The saturation field of a spin-½ Heisenberg strip with four sites and one heptagon per cell

Each cell n ∈ ℤ has spins aₙ, bₙ, cₙ and dₙ of length ½ (ħ = 1), and

H = H₀ − h Sᶻ_total, with H₀ = Σₙ [−aₙ·bₙ − bₙ·aₙ₊₁ − aₙ·dₙ − cₙ·aₙ₊₁ + 0.5 dₙ·cₙ₊₁].

Bracket h_sat, the least h at which the polarized state is a ground state.

Bounds are rounded outwards (lower ones down, upper ones up), but values after ≈ are rounded to the nearest. Excesses come from the printed numbers.

The polarized state has ⟨H₀⟩ = −4 × 1/4 + 0.5 × 1/4 = −0.875 per cell. A magnon (one spin lowered by a step) of momentum k costs an eigenvalue of h + T, where the Hermitian matrix T has

T_aa = 2, T_bb = 1, T_cc = 0.25, T_dd = 0.25, T_ab = −0.5 (1 + e^(−ik)), T_ac = −0.5 e^(−ik), T_ad = −0.5, T_bc = 0, T_bd = 0, T_cd = 0.25 e^(−ik).

With u = cos k, det(h + T) = h⁴ + 3.5h³ − 0.5uh² + 2.5h² + 0.25u²h − 0.25uh + 0.25u² − 0.25. This is h²(h² + 3.5h + 2) at k = 0 and h(h + 1)(h² + 2.5h + 0.5) at k = π. Over all k, the largest root in h occurs at k ≈ 0.447π. Below it a magnon lowers the energy, so h_sat ≥ h₁ ≈ 0.270968.

For each spin let ν = ½ − Sᶻ and β = S⁺. Then, summing the quadratic form over sites, H = const + β†(h + T)β + V, with

V = Σₙ [−ν(aₙ)ν(bₙ) − ν(bₙ)ν(aₙ₊₁) − ν(aₙ)ν(dₙ) − ν(cₙ)ν(aₙ₊₁) + 0.5 ν(dₙ)ν(cₙ₊₁)].

Magnons attract through ν(aₙ)ν(bₙ), ν(bₙ)ν(aₙ₊₁), ν(aₙ)ν(dₙ) and ν(cₙ)ν(aₙ₊₁), so h₁ might not suffice.

From above, H is the sum of the translates of

K = −a₂·b₂ − b₂·a₃ − a₂·d₂ − c₂·a₃ + (1/2) d₁·c₂ − h[(1/2) (aᶻ₂ + aᶻ₃ + dᶻ₁ + dᶻ₂) + bᶻ₂ + cᶻ₂],

whose polarized state lies below all its states with 1, 2, 3 and 4 magnons beyond h ≈ 0.676, 0.313, 0.201 and 0.148 respectively (no larger number needs more than the highest of these), so h_sat ≤ 0.676. Longer runs of sites in the order a₁, b₁, c₁, d₁, a₂, …, and added terms that cancel between translates, give these upper bounds:

best cluster tried of each length | equal shares | best terms added | excess over 0.27096 | time
d₁…a₃ | 0.676 | 0.2758 | 1.8% | 0.09 s
b₁…d₂ | 1.00001 | 0.27097 | 0.0037% | 0.1 s

So 0.27096 ≤ h_sat ≤ 0.27097, which is within 0.00001 of h₁. The upper bound comes from the row b₁…d₂, by a separate certificate that is not printed.

With coupling g on dₙ·cₙ₊₁:

g | h₁ | reached at | best upper bound on a₁…d₂
0.25 | 0.0766 | k ≈ 0.386π | 0.0766
0.75 | 0.4847 | k ≈ 0.467π | 0.4848
1 | 0.7079 | k ≈ 0.477π | 0.7081
1.5 | 1.1704 | k ≈ 0.486π | 1.1704
2 | 1.6448 | k ≈ 0.491π | 1.6449